Enclosing the natural occupation numbers of HOC

HOC lies in the yz plane, with z pointing from O to C and H on the +y side. It has O–H = 0.99 Å, O–C = 1.27 Å and ∠HOC = 115°. Ĥ is the Coulomb Hamiltonian of 9 electrons (6 more are frozen) in 8 orbitals: 4a′² 5a′² 1a″² 6a′² 7a′¹ of Hartree–Fock (ROHF) in cc-pVDZ, and the 3 virtual combinations closest to the STO-3G space. Its rounded integrals define a finite-basis problem, not the continuum one. Energies are in mEh, with totals counted from E(ROHF) = −113.203 Eh. The spin-averaged Fock levels are 4a′ −881 (58% on O), 5a′ −686 (82% on O), 1a″ −609 (85% on O), 6a′ −498 (86% on C), 7a′ −73 (92% on C), 2a″ 231 (86% on C), 8a′ 469 (60% on H) and 9a′ 757 (61% on C). Percentages are uncertified weights of orbitals on atoms and, below, of vectors in excitations i → a of the ROHF determinant (only the largest are listed).

ψ is the lowest of 1204 ²A′ states (in Cs), and n₁ ≥ … ≥ n₈ are the eigenvalues of its spin-summed one-electron density matrix. Given sharp floors L under its energy and β under the next level, bound them from the energies E and occupations of trial states φ: configuration interaction truncated by excitation rank. Bounds are rounded outwards. Widths are taken from the printed bounds; other table entries, intermediate steps and diagnostics use unrounded values.

As an exception, sums of occupations come from their rounded bounds. The margin (±) from Weyl's inequality is rounded up.

The second ²A′ level (93% 6a′ → 7a′), rounded down, is β = 162. A verified Cholesky factorization of Ĥ − β plus a rank-one term proves that only ψ lies below it (this step needs the whole matrix, and is not timed below). A converged Temple bound gives L ≈ −68.656. By Eckart, the angle between φ and ψ has sin²θ ≤ (E − L)/(β − L). Half of any orbital's occupation is a probability, sin²α, and no measurement separates two states by more than their angle, so α moves by at most θ. By min–max this holds for each n_k.

CISD lies 3.7581 above L, so θ ≤ arcsin √(3.7581/230.656) ≈ 0.1280. Its n₆ = 0.0406 has α = 0.1429, so ψ's lies between 2 sin²(0.1429 − θ) and 2 sin²(0.1429 + θ), in [0.0004, 0.1432]. Its n₄ = 1.9720 has α = 1.4521, so ψ's lies between 2 sin²(1.4521 − θ) and 2, in [1.880, 2]. Weyl's inequality with the trace distance gives only n₆ = 0.0406 ± 0.256, which does not even prove it positive. The last column divides by the uncertified true n₆ = 0.0482.
φ | dimension | ms to find φ | E − L | θ ≤ | true θ (uncertified) | n₄ of φ | of ψ | n₆ of φ | of ψ | width/n₆
ROHF | 1 | <0.1 | 68.7 | 0.578 | 0.23 | 2 | [1.404, 2] | 0 | [0, 0.596] | 12
CIS | 20 | 0.7 | 66.5 | 0.567 | 0.22 | 1.9985 | [1.373, 2] | 0.0015 | [0, 0.627] | 13
CISD | 148 | 3 | 3.76 | 0.128 | 0.041 | 1.9720 | [1.880, 2] | 0.0406 | [0.0004, 0.1432] | 3.0
CISDT | 504 | 35 | 1.43 | 0.0790 | 0.023 | 1.9706 | [1.920, 1.997] | 0.0453 | [0.010, 0.105] | 2.0
CISDTQ | 936 | 260 | 0.0750 | 0.0181 | 0.0043 | 1.9683 | [1.958, 1.977] | 0.0480 | [0.037, 0.060] | 0.48
CISDTQ5 | 1154 | 500 | 0.00402 | 0.00418 | 0.00096 | 1.9683 | [1.9661, 1.9704] | 0.0482 | [0.0456, 0.0509] | 0.11
CISDTQ56 | 1201 | 540 | 7.12×10⁻⁵ | 0.000556 | 0.00012 | 1.9683 | [1.96798, 1.96855] | 0.0482 | [0.04788, 0.04857] | 0.014

With CISDTQ56's θ ≤ 0.000556:
occupation | φ's natural orbital | in φ | α | in ψ
n₁ | 78% 5a′ | 1.98855 | 1.49507 | [1.98838, 1.98872]
n₂ | 81% 4a′ | 1.97697 | 1.46329 | [1.97673, 1.97722]
n₃ | 100% 1a″ | 1.97519 | 1.45918 | [1.97494, 1.97544]
n₄ | 96% 6a′ | 1.96827 | 1.44450 | [1.96798, 1.96855]
n₅ | 100% 7a′ | 1.00272 | 0.78676 | [1.0016, 1.0039]
n₆ | 100% 2a″ | 0.04823 | 0.15592 | [0.04788, 0.04857]
n₇ | 53% 9a′ | 0.02349 | 0.10859 | [0.02325, 0.02374]
n₈ | 53% 8a′ | 0.01658 | 0.09119 | [0.01638, 0.01679]

The weak occupations, from n₆ on, add up to [0.0875, 0.0891], while 9 less the others gives [0.0861, 0.0904]. Between 0.02 and 1.98, a common rule for choosing active orbitals, lie n₂ to n₇, and provably no others. Lowering L by 0.1 would widen n₆ to [0.036, 0.062], by 1 to [0.016, 0.097] and by 10 to [0, 0.250].

Varying ∠HOC, with new orbitals, CISDTQ56 gives:
∠HOC | E − L | β − L | θ ≤ | n₄ of φ | of ψ | n₆ of φ | of ψ
90° | 7.16×10⁻⁵ | 237 | 0.000550 | 1.9692 (6a′) | [1.96897, 1.96952] | 0.0487 (2a″) | [0.04840, 0.04909]
115° | 7.12×10⁻⁵ | 231 | 0.000556 | 1.9683 (6a′) | [1.96798, 1.96855] | 0.0482 (2a″) | [0.04788, 0.04857]
120° | 7.34×10⁻⁵ | 231 | 0.000564 | 1.9680 (6a′) | [1.96770, 1.96827] | 0.0484 (2a″) | [0.04807, 0.04878]
140° | 8.49×10⁻⁵ | 242 | 0.000593 | 1.9666 (6a′) | [1.96632, 1.96694] | 0.0494 (2a″) | [0.04898, 0.04973]
160° | 9.11×10⁻⁵ | 225 | 0.000637 | 1.9653 (6a′) | [1.96492, 1.96559] | 0.0498 (2a″) | [0.04944, 0.05024]